11 repelling beads joined by 22 springs into a circulant graph

Classical beads a to k move in three dimensions. Each of the springs ab, ad, ag, aj, bc, be, bk, cd, cg, ci, de, dh, ef, ej, fg, fi, fk, gh, hi, hk, ij, jk has the energy r²/2, and each of the 55 pairs of beads adds 1/r³, r being their distance. Springs can cross. Enclose the lowest energy E₀.

Bounds are rounded outwards (lower ones down, upper ones up), the best c down, and energies in other dimensions up. Unless stated otherwise, gaps come from the printed bounds.

For any w > 0, 1/r³ ≥ m(w) − wr²/2 with m = (5/2)(w/3)^(3/5), and equality at w = 3/r⁵. Giving each pair a weight w leaves Σ m(w) plus a quadratic form in the positions, with the matrix Ω = L − L(w), where L is the springs' graph Laplacian and L(w) that of the weights. So Ω ⪰ 0 proves E₀ ≥ Σ m(w).

Equal weights. The degrees are 4, 4, 4, 4, 4, 4, 4, 4, 4, 4, 4, and det(λ − L) = λ(λ⁵ − 22λ⁴ + 187λ³ − 770λ² + 1540λ − 1199)². Its lowest nonzero root, 2.6021, must cover the eigenvalue 11w of L(w), so w = 0.2365 (rounded down) and E₀ ≥ 29.94.

Paths. There are 22, 33 pairs at graph distances D = 1, 2. Try w = c/D⁵. By Cauchy–Schwarz a pair's r² is at most D times the sum of r² along a shortest path, so it loads each spring there by c/D⁴, shared equally among such paths. The loads, divided by c, are
ag aj bc bk ci de dh ef fg hk ij: 1 + (11/3)/16 = 1.2292
ab ad be cd cg ej fi fk gh hi jk: 1 + (7/3)/16 = 1.1458
Loads up to 1 keep Ω ⪰ 0, so c ≈ 0.814. The unrounded c gives m ≈ 1.14262, 0.14283 and E₀ ≥ 29.85. Testing Ω directly allows c = 0.9083, for 31.89.

Free weights. E is convex in the Gram matrix of the beads, so its minimum in 10 dimensions is easy to find, and its unrounded distances give the best w, here rounded down.
pairs | D | r | w | m | r in 3D
ab ad be cd cg ej fi fk gh hi jk | 1 | 1.355 | 0.656 | 1.00418 | 1.14–1.62
ag aj bc bk ci de dh ef fg hk ij | 1 | 1.411 | 0.537 | 0.89054 | 1.30–1.84
ac ae bd bj ch dg ek fh fj gi ik | 2 | 1.647 | 0.247 | 0.55884 | 1.15–1.88
af ai bh bi cj ck df dk eg eh gj | 2 | 2.006 | 0.0922 | 0.30939 | 1.36–2.58
ah ak bf bg ce cf di dj ei gk hj | 2 | 1.807 | 0.155 | 0.42254 | 2.03–2.46
Ω has the diagonal 0.626, 0.626, 0.626, 0.626, 0.626, 0.626, 0.626, 0.626, 0.626, 0.626, 0.626, and exact elimination finds only the positive pivots 0.626, 0.436, 0.283, 0.333, 0.01, 0.01, 0.006, 0.01, 0.007, 0.005. So E₀ ≥ 35.04. Weights of 14 digits (0.01 s) give 35.07, and with the best of 150 descents in 3D,
35.07 ≤ E₀ ≤ 38.93.

Relative to the upper bound, the gap is 23% with equal weights, 23% with paths, 18% with the best c and 9.9% with free weights. The relaxed optimum spans 6 dimensions (numerically), with Σx² = 3.61, 3.61, 1.93, 1.93, 1.38, 1.38 along its principal axes. The trial has Σx² = 6.29, 5.83, 3.84. Of the gap, from unrounded values, 2.5% is the quadratic form Ω, and the tangents lose 97.5%, led by the rows of ac (27.3%), ag (22.0%) and ab (19.6%). The best energies found in 1D (103.07) and in 2D (45.88) obey the same bound.